Band bottom of a body-centred orthorhombic array of antidots with space group Immm

A particle in the infinite continuum has H = −∇²/(4π²) + V. The cell is spanned by perpendicular vectors of lengths 1, 1.25 and 1.5, with the extra translation (1/2, 1/2, 1/2). With centres in fractional coordinates, V = 2.5 in a ball of radius 0.43 centred at (0, 0, 0); and V = 0 elsewhere. Bound its least energy E₀.

Bounds are rounded outwards (lower ones down, upper ones up), and each term in a sum's upper bound is rounded up. Percentage widths come from the printed numbers.

The balls fill f = 2×(4π/3)×0.43³/1.875 ≈ 0.35524 of the cell. So ⟨V⟩ ≈ 0.8881, its variance is σ² ≈ 1.4315, and 0 ≤ E₀ ≤ 0.889. Wave vectors are listed in the reciprocal basis, so exp(2πi G·r) is periodic for integers G = (h, j, l) with h + j + l even, and |G|² = h² + 0.64j² + (4/9)l². The ground state is periodic, and every wave but the constant has kinetic energy t = |G|² ≥ 244/225. Temple's bound is ⟨V⟩ − σ²/(244/225 − ⟨V⟩) ≥ −6.41, no better than min V. Capping all those t at 244/225 lowers H to 244/225 + V minus 244/225 times the projector on the constant. So E is a lower bound if 244/225 + V − E is positive, with harmonic mean at least 244/225. At E = 0.292 that mean is 1/(0.35524/(244/225 + 2.208) + 0.64476/(244/225 − 0.292)) ≈ 1.0852.

The Fourier coefficients are V(G) = V f F S, where F = 3(sin x − x cos x)/x³ at x = 2π|G| × radius, and S is the mean of exp(−2πi G·r) over the centres. Let w sum |V(G)|² over a set of equivalent G, so that by Parseval the w total σ². Off the constant, H ≥ t, so by the Schur complement any E below 244/225 with Σ w/(t − E) ≤ ⟨V⟩ − E is a lower bound. Try E = 0.012, with F and w calculated from unrounded values:

G | count | t | x | F | S | w | w/(t − 0.012) ≤
(0, 1, 1) | 4 | 244/225 | 2.81 | 0.402 | 1 | 0.5103 | 0.4759
(1, 0, 1) | 4 | 13/9 | 3.25 | 0.274 | 1 | 0.2364 | 0.1651
(1, 1, 0) | 4 | 1.64 | 3.46 | 0.215 | 1 | 0.1463 | 0.0899
(0, 0, 2) | 2 | 16/9 | 3.60 | 0.179 | 1 | 0.0503 | 0.0285
(0, 2, 0) | 2 | 2.56 | 4.32 | 0.027 | 1 | 0.00112 | 0.0005
(1, 1, 2) | 8 | 769/225 | 4.99 | −0.057 | 1 | 0.0202 | 0.0060
(2, 0, 0) | 2 | 4 | 5.40 | −0.080 | 1 | 0.0101 | 0.0026
(1, 2, 1) | 8 | 901/225 | 5.41 | −0.080 | 1 | 0.0406 | 0.0102

The remaining 0.4162, or 29% of σ², has t ≥ 976/225 and adds at most 0.0963. The total, 0.8750, is under ⟨V⟩ − E ≥ 0.8761, so E₀ ≥ 0.012, which is worse than 0.292.

Now keep all waves below t = Λ, and write [g] for a function's matrix in them. Schur's bound subtracts ([V²] − [V]²)/(Λ − E) from [V]. Capping the kinetic energy at Λ replaces [V] by [1/(Λ + V − E)]⁻¹ − Λ + E, since a positive g is at least [1/g]⁻¹. Either way, E is a lower bound if t plus that matrix has no eigenvalue below E.

waves | Λ | Ritz (upper) | Schur | capped | width/(⟨V⟩ − E₀) | time
1 | 1.08 | 0.89 | −0.22 | 0.29 | 132% | 4 ms
15 | 2.56 | 0.49 | 0.27 | 0.37 | 26% | 5 ms
55 | 52/9 | 0.442 | 0.405 | 0.414 | 6.2% | 8 ms
143 | 11.4 | 0.438 | 0.424 | 0.425 | 2.9% | 26 ms
387 | 21.9 | 0.4346 | 0.4297 | 0.4300 | 1.0% | 0.2 s
981 | 40.3 | 0.4337 | 0.4317 | 0.4317 | 0.44% | 1.9 s

So 0.4317 ≤ E₀ ≤ 0.4337. The table's percentages take ⟨V⟩ − E₀ as 0.4544. From 143 waves on, the width falls about as Λ^−1.5. The Ritz state has kinetic energy 0.23, and 8.3% of its weight in the balls, which fill 36%.

Second-order perturbation theory has Σw/t ≈ 0.4706 + 0.1637 + 0.0892 + 0.0283 + 0.0004 + 0.0059 + 0.0025 + 0.0101, plus at most 0.0960. Its energy, in [0.021, 0.118], is provably too low.

At other strengths:

V scaled by | ⟨V⟩ | capped, one wave | E₀ from 387 waves
−1 | −0.888 | −1.918 | [−1.6937, −1.6890]
0.25 | 0.222 | 0.154 | [0.1779, 0.1784]
1 | 0.888 | 0.292 | [0.4300, 0.4346]
4 | 3.552 | 0.359 | [0.677, 0.704]